# Second-order perturbation theory made rigorous with dressed annihilators: 6 electrons in 4 orbitals of the anion C=C(C)[NH-]

The anion C₃H₆N⁻ (SMILES C=C(C)[NH-], with its heavy atoms numbered from the left). Bond lengths in Å: C1–C2 1.37; C2–N 1.33. We keep 6 electrons in 4 localized RHF/6-31G orbitals, and freeze the other 26. Filled in the mean field: 1 = σ(C2–N), 2 = sp(N), 3 = π(C1–C2). Empty: 4 = σ*(C2–N).

H = Σ h_pq E_pq + ½ Σ (pq|rs) (E_pq E_rs − δ_qr E_ps), where E_pq = a†_p↑ a_q↑ + a†_p↓ a_q↓. It is defined by these rounded integrals, in units of 10 millihartree, with h_pq = h_qp and (pq|rs) = (qp|rs) = (rs|pq). Any others are zero.
h11 = −307, h22 = −239, h33 = −160, h44 = −181, h12 = −18, h14 = 18, h24 = 10
(11|11) = 79, (11|22) = 50, (11|33) = 31, (11|44) = 72, (22|22) = 74, (22|33) = 21, (22|44) = 51, (33|33) = 46, (33|44) = 32, (44|44) = 70
(12|12) = 2, (13|13) = 1, (14|14) = 17, (24|24) = 4, (34|34) = 1
(11|12) = 1, (11|14) = −4, (11|24) = −5, (22|12) = 3, (22|14) = −13, (22|24) = 2, (33|12) = −1, (33|14) = 5, (33|24) = −2, (44|14) = −3, (44|24) = −4
(12|14) = −2, (12|24) = −2, (13|34) = 1, (14|24) = −1

Proved bounds are rounded outwards, and the gaps between them come from the printed numbers. Means, estimates and other approximate numbers below are rounded one at a time, so a list of them can miss its exact total in the last digit, and one that shows as zero may just be small.

The aim is to bound the lowest energy E of 6 electrons from below. The plan, which follows Hastings, is to square operators that annihilate the ground state to first order in the repulsion. Write E12 for E_pq with p = 1 and q = 2, n1 = E11, T12 = E12 + E21, a1 = a_1↑ and |A|² = A†A.

## Normal order about the mean field

The mean-field determinant Φ = |2220⟩ has the energy −811, which is worked out below. Let i and j run over its filled orbitals and a and b over its empty ones, and count holes and excited electrons by x1 = 2 − n1, x2 = 2 − n2, x3 = 2 − n3 and x4 = n4. Then
H = −811 + F + V + V† + W,
where V = ½ Σ (ia|jb) E_ai E_bj excites two electrons:
V = 8.5 E41² − E41E42 + 2 E42² + 0.5 E43²
W is the rest of the repulsion, written with operators X_pq (p ≤ q) that give zero on Φ: the de-excitations E_ia, the T_ij and T_ab, and δn_p, which is n_p less its value in Φ. It is Σ (pq|rs) X_pq† X_rs, with a factor ½ on each term in which neither X is a de-excitation. That leaves a one-electron operator F. It is the Fock operator, measured from Φ,
69 x1 + 25 x2 + 11 x3 + 107 x4 − 16 T12 − T14
less the self-repulsion that W gives to a single hole or excited electron, which is ½ Σ_k (ik|kj) or ½ Σ_c (ac|cb), summed over the orbitals on its own side:
F = 28 x1 − 13 x2 − 12.5 x3 + 72 x4 − 14 T12 − T14

## A trial state

H is small enough to diagonalize numerically, so we use the ground state and its energy to choose a short trial state, allowing up to seven configurations and 26 determinants in all. For an upper bound, mix these configurations, where |↑↓22⟩ means a†_1↑ a†_2↓ a†_3↑ a†_3↓ a†_4↑ a†_4↓ acting on the vacuum, and so on:
φ1 = |2220⟩
φ2 = |0222⟩
φ3 = |2022⟩
φ4 = |↑↓22⟩ − |↓↑22⟩
The determinant |2220⟩ has the energy −2·307 − 2·239 − 2·160 + 79 + 74 + 46 + 4·50 + 4·31 + 4·21 − 2·2 − 2·1 = −811. By the Slater–Condon rules, the lower triangle of ⟨φi|H + 811|φj⟩ is
φ1: 0
φ2: 17, 247
φ3: 4, 2, 212
φ4: 2, −32, −36, 410
Take ψ = 100 φ1 − 7 φ2 − 2 φ3 − φ4. Then ⟨ψ|H + 811|ψ⟩ = −12975 and ⟨ψ|ψ⟩ = 10055, so E ≤ −811 − 12975/10055 ≤ −812.29.

For comparison, second-order perturbation theory lowers the energy by Σ (ia|jb)(2 (ia|jb) − (ib|ja))/(ε_a + ε_b − ε_i − ε_j). With the diagonal of the Fock matrix as ε, and one term for each set of orbitals, that is 289/352 + 2/308 + 16/264 + 1/236 ≈ 0.89. It is an estimate, and not a bound in either direction.

## Dropping the rest of the repulsion

W gives zero on Φ, so dropping it costs nothing at first order. But it has to be nonnegative, and the factor ½, or the rounding of the integrals, can spoil that. Here T13² has the coefficient 0.5, |E34|² has 1 and each of their cross terms 1, whose square is more than the product. Add a little of some |X|², and pay for that out of F, using |E_ia|² ≤ x_i + x_a, δn_p² ≤ 2 x_p, and T_pq² ≤ 2 x_p + 2 x_q for two filled or two empty orbitals. Where W has some to spare, it can give to F instead, because an integer q has q² ≥ ±q. We tune these amounts numerically for the best bound, together with the weights of the squares in the next section.

Since the δn add up to zero, δn4 can be eliminated, and an exact Cholesky factorization of the coefficients then shows that
W + 1.3 T12² + 0.4 T13² + 0.6|E24|² + 0.2|E34|² − 1.8 δn1² ≥ 0.
The terms after W are at most 1.6 x1 + 3.2 x2 + x3 + 0.8 x4, which comes out of F.

## Dressing the annihilators

To first order the ground state is (1 − ½ Σ t_iajb E_ai E_bj) Φ, for some amplitudes t. To that order it is annihilated by a_a + θ_a and by a_i† + θ_i, where
θ_a = Σ t_iajb a_i E_bj (summed over i, j, b) and θ_i = −Σ t_iajb a_a† E_bj (summed over a, j, b).
Square each of these with a weight w_p, and add its partner w_p |θ_p†|², and the same for spin down. The squares contain w_p x_p, which comes out of F. Their cross terms add up to exactly V + V† if
t_iajb = (ia|jb)/(w_i + w_a + w_j + w_b).
What remains is the anticommutator w_p (θ†θ + θθ†), in which the partner has cancelled the terms with six fermion operators. To bound it, expand θ = Σ c_m m, where each m is a different product of three operators that create holes or excited electrons. Each m†m + mm† is at most 1. If m and m′ have no factor in common, m† anticommutes with m′. If they share one or two factors, their cross terms are at most ½ |c c′| or |c c′| times the number of holes and excited electrons in the spin orbitals that they don't share.

The constants add up to the second-order formula with w_a in place of ε_a and −w_i in place of ε_i, so the weights should be as large as F allows. Its coefficients of x, after paying for W, are (26.4, −16.2, −13.5, 71.2). There are as many holes as excited electrons, so a chemical potential can move any amount from one side to the other. Only the sums w_i + w_a matter, and the tightest limit is about w2 + w4 ≤ 55. It can be worth exceeding a limit, but then the leftover one-electron operator goes negative, and that is paid for below. To avoid that, some must also be kept back for the cross terms, and a term b T_pq between two filled or two empty orbitals needs the amounts kept back from them to have a product of about b² or more. We alternate between tuning and adjusting what is kept back for the cross terms, and stop after three adjustments. Tuning the weights numerically, together with the changes to W, gives
w1 = 63, w2 = 15, w3 = 41, w4 = 15
The second-order formula then gives 289/156 + 2/108 + 16/60 + 1/112 ≈ 2.15.
With Σ for the sum over the two spins, and rounding up,
θ1 = −(17/156) a4†E41 + (1/108) a4†E42
63 Σ (θ1†θ1 + θ1θ1†) ≤ 1.51 + 0.07 x1 + 0.07 x2
θ2 = (1/108) a4†E41 − (4/60) a4†E42
15 Σ (θ2†θ2 + θ2θ2†) ≤ 0.14 + 0.01 x1 + 0.01 x2
θ3 = −(1/112) a4†E43
41 Σ (θ3†θ3 + θ3θ3†) ≤ 0.01
θ4 = (17/156) a1E41 − (1/108) a1E42 − (1/108) a2E41 + (4/60) a2E42 + (1/112) a3E43
15 Σ (θ4†θ4 + θ4θ4†) ≤ 0.5 + 0.18 x1 + 0.17 x2 + 0.03 x3

Subtracting all this leaves the one-electron operator
−36.86 x1 − 31.45 x2 − 54.53 x3 + 56.2 x4 − 14 T12 − T14
It is zero in Φ. Filling the lowest eigenvectors of its matrix, with their eigenvalues bounded in exact arithmetic, shows that it is never below −0.18. Hence
E ≥ −811 − 1.51 − 0.14 − 0.01 − 0.5 − 0.18 = −813.34

The lower bound is at most 1.05 below the upper bound. Evaluating each nonnegative part in ψ shows where that slack lies.

| part | slack |
| --- | --- |
| the squares of the dressed operators | 0.37 |
| their partners | 0.01 |
| the bounds on the anticommutators | 0.02 |
| the dropped W, and the bounds on the terms added to it | 0.30 |
| the leftover one-electron operator | 0.35 |

## Dressing the de-excitations too

The squares would vanish on the ground state, to first order, if their amplitudes were right. But moving the pair from 1 to 4 has t ≈ 0.11, against 0.070 in ψ, because its denominator is too small. The dropped W contains (ia|ia) |E_ia|², which repels the state in which both electrons have moved from i to a. So keep a part k |E_ia|² back from W, and dress it as well. Between the occupations (2, 0) and (0, 2) of i and a, |E_ia|² + t (E_ai² + E_ia²) + 2t² is at least the square 2 (t, 1)ᵀ(t, 1), and elsewhere it is nonnegative. That adds 2k to the denominator D = 2 w_i + 2 w_a of this one amplitude. If all of K = (ia|ia) could be kept, the gain would be K²/D − K²/(D + 2K).

| i → a | K | D | estimated gain |
| --- | --- | --- | --- |
| 1 → 4 | 17 | 156 | 0.33 |
| 2 → 4 | 4 | 60 | 0.03 |
| 3 → 4 | 1 | 112 | 0.00 |

But the more is kept, the more it costs to keep the rest of W nonnegative. In this step we consider only the de-excitations whose estimated gains are over 8% of the largest, and at most the first four of those. Try it for 1 → 4 and 2 → 4. Tuning everything again keeps little or nothing for 2 → 4, so leave that one out and tune once more. That gives k = 7.5 for 1 → 4.

Since the δn add up to zero, δn4 can be eliminated, and an exact Cholesky factorization of the coefficients then shows that
W − 7.5|E14|² + 1.7 δn2² + 0.9 T12² + 0.4 T13² + |E24|² + 0.2|E34|² − 0.9 δn1² ≥ 0.
Apart from those kept back, the terms after W are at most 1.7 x1 + 6.2 x2 + x3 + 1.2 x4, which comes out of F.

The weights from the same tuning are
w1 = 62, w2 = 15, w3 = 42, w4 = 15
for which the second-order formula gives 289/169 + 2/107 + 16/60 + 1/114 ≈ 2.00.
With the new denominators in the θ,
62 Σ (θ1†θ1 + θ1θ1†) ≤ 1.27 + 0.06 x1 + 0.06 x2
15 Σ (θ2†θ2 + θ2θ2†) ≤ 0.14 + 0.01 x1 + 0.01 x2
42 Σ (θ3†θ3 + θ3θ3†) ≤ 0.01
15 Σ (θ4†θ4 + θ4θ4†) ≤ 0.45 + 0.17 x1 + 0.16 x2 + 0.03 x3
7.5 (|E14|² + (17/169)(E41² + E14²)) ≥ −0.16

Subtracting all this leaves the one-electron operator
−35.94 x1 − 34.43 x2 − 55.53 x3 + 55.8 x4 − 14 T12 − T14
It is zero in Φ. Filling the lowest eigenvectors of its matrix, with their eigenvalues bounded in exact arithmetic, shows that it is never below −0.19. Hence
E ≥ −811 − 1.27 − 0.14 − 0.01 − 0.45 − 0.16 − 0.19 = −813.22

The lower bound is at most 0.93 below the upper bound. Evaluating each nonnegative part in ψ shows where that slack lies.

| part | slack |
| --- | --- |
| the squares of the dressed operators | 0.28 |
| their partners | 0.01 |
| the bounds on the anticommutators | 0.02 |
| the dressed E14 | 0.02 |
| the dropped W, and the bounds on the terms added to it | 0.23 |
| the leftover one-electron operator | 0.36 |
| rounding of the total and of the rows above | 0.01 |

## Result

So −813.22 ≤ E ≤ −812.29 is proved for this Hamiltonian. The window is 0.93 wide (about 9.3 millihartree), against the 1.29 by which the upper bound lies below the mean-field determinant. Diagonalizing in floating point gives E ≈ −812.31, which isn't part of the proof.

# The same method for one C–H σ bond and one C–N π bond of the molecule C1=NOC1

The molecule C₂H₃NO (SMILES C1=NOC1, with its heavy atoms numbered from the left). Bond lengths in Å: C1–N 1.29; C4–H7 1.09. We keep 4 electrons in 4 localized RHF/6-31G orbitals, and freeze the other 26. Filled in the mean field: 1 = σ(C4–H7), 2 = π(C1–N). Empty: 3 = π*(C1–N), 4 = σ*(C4–H7).

H = Σ h_pq E_pq + ½ Σ (pq|rs) (E_pq E_rs − δ_qr E_ps), where E_pq = a†_p↑ a_q↑ + a†_p↓ a_q↓. It is defined by these rounded integrals, in units of 10 millihartree, with h_pq = h_qp and (pq|rs) = (qp|rs) = (rs|pq). Any others are zero.
h11 = −189, h22 = −144, h33 = −112, h44 = −99, h12 = −3, h13 = 2, h14 = −7, h23 = −1, h24 = −1, h34 = −5
(11|11) = 69, (11|22) = 23, (11|33) = 25, (11|44) = 64, (22|22) = 49, (22|33) = 50, (22|44) = 23, (33|33) = 52, (33|44) = 24, (44|44) = 64
(13|13) = 1, (14|14) = 16, (23|23) = 16
(11|12) = −1, (11|13) = −4, (11|23) = 3, (11|24) = 2, (11|34) = −1, (22|12) = 1, (22|13) = 2, (22|14) = 3, (22|23) = −4, (22|24) = −2, (22|34) = 1, (33|12) = 1, (33|13) = 2, (33|14) = 3, (33|23) = −2, (33|24) = −2, (44|12) = −1, (44|13) = −4, (44|14) = −1, (44|23) = 2, (44|24) = 2, (44|34) = −1
(12|14) = 1, (12|23) = 1, (14|24) = −1, (14|34) = −2, (23|24) = 1, (23|34) = −1

The aim is to bound the lowest energy E of 4 electrons from below.

## Normal order about the mean field

The mean-field determinant Φ = |2200⟩ has the energy −456, which is worked out below. Let i and j run over its filled orbitals and a and b over its empty ones, and count holes and excited electrons by x1 = 2 − n1, x2 = 2 − n2, x3 = n3 and x4 = n4. Then
H = −456 + F + V + V† + W,
where V = ½ Σ (ia|jb) E_ai E_bj excites two electrons:
V = 0.5 E31² + 8 E41² − E41E42 + 8 E32² + E32E42
W is the rest of the repulsion, written with operators X_pq (p ≤ q) that give zero on Φ: the de-excitations E_ia, the T_ij and T_ab, and δn_p, which is n_p less its value in Φ. That leaves a one-electron operator F. It is the Fock operator, measured from Φ,
74 x1 + 49 x2 + 21 x3 + 59 x4 − 3 T12 + T13 − T14 + T23 − 6 T34
less the self-repulsion that W gives to a single hole or excited electron, which is ½ Σ_k (ik|kj) or ½ Σ_c (ac|cb), summed over the orbitals on its own side:
F = 39.5 x1 + 24.5 x2 − 5 x3 + 27 x4 − 3 T12 + T13 − T14 + T23 − 5.5 T34

## A trial state

H is small enough to diagonalize numerically, so we use the ground state and its energy to choose a short trial state, allowing up to seven configurations and 26 determinants in all. For an upper bound, mix these configurations, where |20↑↓⟩ means a†_1↑ a†_1↓ a†_3↑ a†_4↓ acting on the vacuum, and so on:
φ1 = |2200⟩
φ2 = |2020⟩
φ3 = |0202⟩
φ4 = |20↑↓⟩ − |20↓↑⟩
φ5 = |0022⟩
φ6 = |↑2↓0⟩ − |↓2↑0⟩
The determinant |2200⟩ has the energy −2·189 − 2·144 + 69 + 49 + 4·23 = −456. By the Slater–Condon rules, the lower triangle of ⟨φi|H + 456|φj⟩ is
φ1: 0
φ2: 16, 73
φ3: 16, 0, 175
φ4: 2, −14, 0, 242
φ5: 0, 16, 16, 0, 246
φ6: 2, −2, −4, 0, 0, 144
Take ψ = 100 φ1 − 21 φ2 − 9 φ3 − 2 φ4 + 2 φ5 − 2 φ6. Then ⟨ψ|H + 456|ψ⟩ = −52112 and ⟨ψ|ψ⟩ = 10542, so E ≤ −456 − 52112/10542 ≤ −460.94.

For comparison, second-order perturbation theory lowers the energy by Σ (ia|jb)(2 (ia|jb) − (ib|ja))/(ε_a + ε_b − ε_i − ε_j). With the diagonal of the Fock matrix as ε, and one term for each set of orbitals, that is 1/190 + 256/266 + 2/241 + 256/140 + 2/178 ≈ 2.82.

## Dropping the rest of the repulsion

W gives zero on Φ, so dropping it costs nothing at first order. But it has to be nonnegative, and the factor ½, or the rounding of the integrals, can spoil that. Here |E14|² has the coefficient 16, T34² has 0 and each of their cross terms −2, whose square is more than the product. Add a little of some |X|², and pay for that out of F, using |E_ia|² ≤ x_i + x_a, δn_p² ≤ 2 x_p, and T_pq² ≤ 2 x_p + 2 x_q for two filled or two empty orbitals. Where W has some to spare, it can give to F instead, because an integer q has q² ≥ ±q.

Since the δn add up to zero, δn4 can be eliminated, and an exact Cholesky factorization of the coefficients then shows that
W + 0.5 δn2² + 1.1 δn4² + 0.4 T12² + 1.4|E13|² + 1.3|E24|² + 0.8 T34² − 1.6 δn1² ≥ 0.
The terms after W are at most 0.6 x1 + 3.1 x2 + 3 x3 + 5.1 x4, which comes out of F.

## Dressing the annihilators

The constants add up to the second-order formula with w_a in place of ε_a and −w_i in place of ε_i, so the weights should be as large as F allows. Its coefficients of x, after paying for W, are (38.9, 21.4, −8, 21.9). Only the sums w_i + w_a matter, and the tightest limit is about w2 + w3 ≤ 13.4. It can be worth exceeding a limit, but then the leftover one-electron operator goes negative, and that is paid for below. Tuning the weights numerically, together with the changes to W, gives
w1 = 15, w2 = 5.1, w3 = 5.1, w4 = 18
The second-order formula then gives 1/40.2 + 256/66 + 2/56.1 + 256/20.4 + 2/33.3 ≈ 16.55.
With Σ for the sum over the two spins, and rounding up,
θ1 = −(1/40.2) a3†E31 − (16/66) a4†E41 + (1/56.1) a4†E42
15 Σ (θ1†θ1 + θ1θ1†) ≤ 1.8 + 0.07 x1 + 0.07 x2 + 0.1 x3 + 0.1 x4
θ2 = −(16/20.4) a3†E32 − (1/33.3) a3†E42 + (1/56.1) a4†E41 − (1/33.3) a4†E32
5.1 Σ (θ2†θ2 + θ2θ2†) ≤ 6.3 + 0.01 x1 + 0.01 x2 + 0.25 x3 + 0.25 x4
θ3 = (1/40.2) a1E31 + (16/20.4) a2E32 + (1/33.3) a2E42
5.1 Σ (θ3†θ3 + θ3θ3†) ≤ 6.3 + 0.1 x1 + 0.1 x2 + 0.13 x3 + 0.13 x4
θ4 = (16/66) a1E41 − (1/56.1) a1E42 − (1/56.1) a2E41 + (1/33.3) a2E32
18 Σ (θ4†θ4 + θ4θ4†) ≤ 2.18 + 0.18 x1 + 0.18 x2 + 0.01 x3 + 0.01 x4

Subtracting all this leaves the one-electron operator
23.54 x1 + 15.94 x2 − 13.59 x3 + 3.41 x4 − 3 T12 + T13 − T14 + T23 − 5.5 T34
It is zero in Φ. Filling the lowest eigenvectors of its matrix, with their eigenvalues bounded in exact arithmetic, shows that it is never below −1.91. Hence
E ≥ −456 − 1.8 − 6.3 − 6.3 − 2.18 − 1.91 = −474.49

The lower bound is at most 13.55 below the upper bound.

| part | slack |
| --- | --- |
| the squares of the dressed operators | 8.03 |
| their partners | 0.57 |
| the bounds on the anticommutators | 0.14 |
| the dropped W, and the bounds on the terms added to it | 2.41 |
| the leftover one-electron operator | 2.40 |

## Dressing the de-excitations too

The squares would vanish on the ground state, to first order, if their amplitudes were right. But moving the pair from 2 to 3 has t ≈ 0.78, against 0.21 in ψ, because its denominator is too small. So keep a part k |E_ia|² back from W, and dress it as well.

| i → a | K | D | estimated gain |
| --- | --- | --- | --- |
| 1 → 3 | 1 | 40.2 | 0.00 |
| 1 → 4 | 16 | 66 | 1.27 |
| 2 → 3 | 16 | 20.4 | 7.66 |

Try it for 1 → 4 and 2 → 3. Tuning everything again gives k = 4.5 for 1 → 4 and k = 10.1 for 2 → 3.

Since the δn add up to zero, δn4 can be eliminated, and an exact Cholesky factorization of the coefficients then shows that
W − 4.5|E14|² − 10.1|E23|² + 1.3 δn2² + 1.2 T12² + 1.5|E13|² + |E24|² + 0.8 T34² − 0.7 δn3² − 0.2 δn4² ≥ 0.
Apart from those kept back, the terms after W are at most 3.9 x1 + 6 x2 + 2.4 x3 + 2.4 x4, which comes out of F.

The weights from the same tuning are
w1 = 17, w2 = 3.1, w3 = 3.1, w4 = 21
for which the second-order formula gives 1/40.2 + 256/85 + 2/62.1 + 256/32.6 + 2/30.3 ≈ 10.99.
With the new denominators in the θ,
17 Σ (θ1†θ1 + θ1θ1†) ≤ 1.24 + 0.06 x1 + 0.06 x2 + 0.08 x3 + 0.08 x4
3.1 Σ (θ2†θ2 + θ2θ2†) ≤ 1.51 + 0.01 x1 + 0.01 x2 + 0.11 x3 + 0.11 x4
3.1 Σ (θ3†θ3 + θ3θ3†) ≤ 1.51 + 0.04 x1 + 0.04 x2 + 0.06 x3 + 0.06 x4
21 Σ (θ4†θ4 + θ4θ4†) ≤ 1.56 + 0.15 x1 + 0.15 x2 + 0.02 x3 + 0.02 x4
4.5 (|E14|² + (16/85)(E41² + E14²)) ≥ −0.32
10.1 (|E23|² + (16/32.6)(E32² + E23²)) ≥ −4.87

Subtracting all this leaves the one-electron operator
18.34 x1 + 15.14 x2 − 10.77 x3 + 3.33 x4 − 3 T12 + T13 − T14 + T23 − 5.5 T34
It is zero in Φ. Filling the lowest eigenvectors of its matrix, with their eigenvalues bounded in exact arithmetic, shows that it is never below −0.87. Hence
E ≥ −456 − 1.24 − 1.51 − 1.51 − 1.56 − 0.32 − 4.87 − 0.87 = −467.88

The lower bound is at most 6.94 below the upper bound.

| part | slack |
| --- | --- |
| the squares of the dressed operators | 1.74 |
| their partners | 0.15 |
| the bounds on the anticommutators | 0.08 |
| the dressed E14 | 0.09 |
| the dressed E23 | 1.75 |
| the dropped W, and the bounds on the terms added to it | 1.68 |
| the leftover one-electron operator | 1.45 |

## Result

So −467.88 ≤ E ≤ −460.94 is proved for this Hamiltonian. The window is 6.94 wide (about 69 millihartree), against the 4.94 by which the upper bound lies below the mean-field determinant. Diagonalizing in floating point gives E ≈ −460.99, which isn't part of the proof.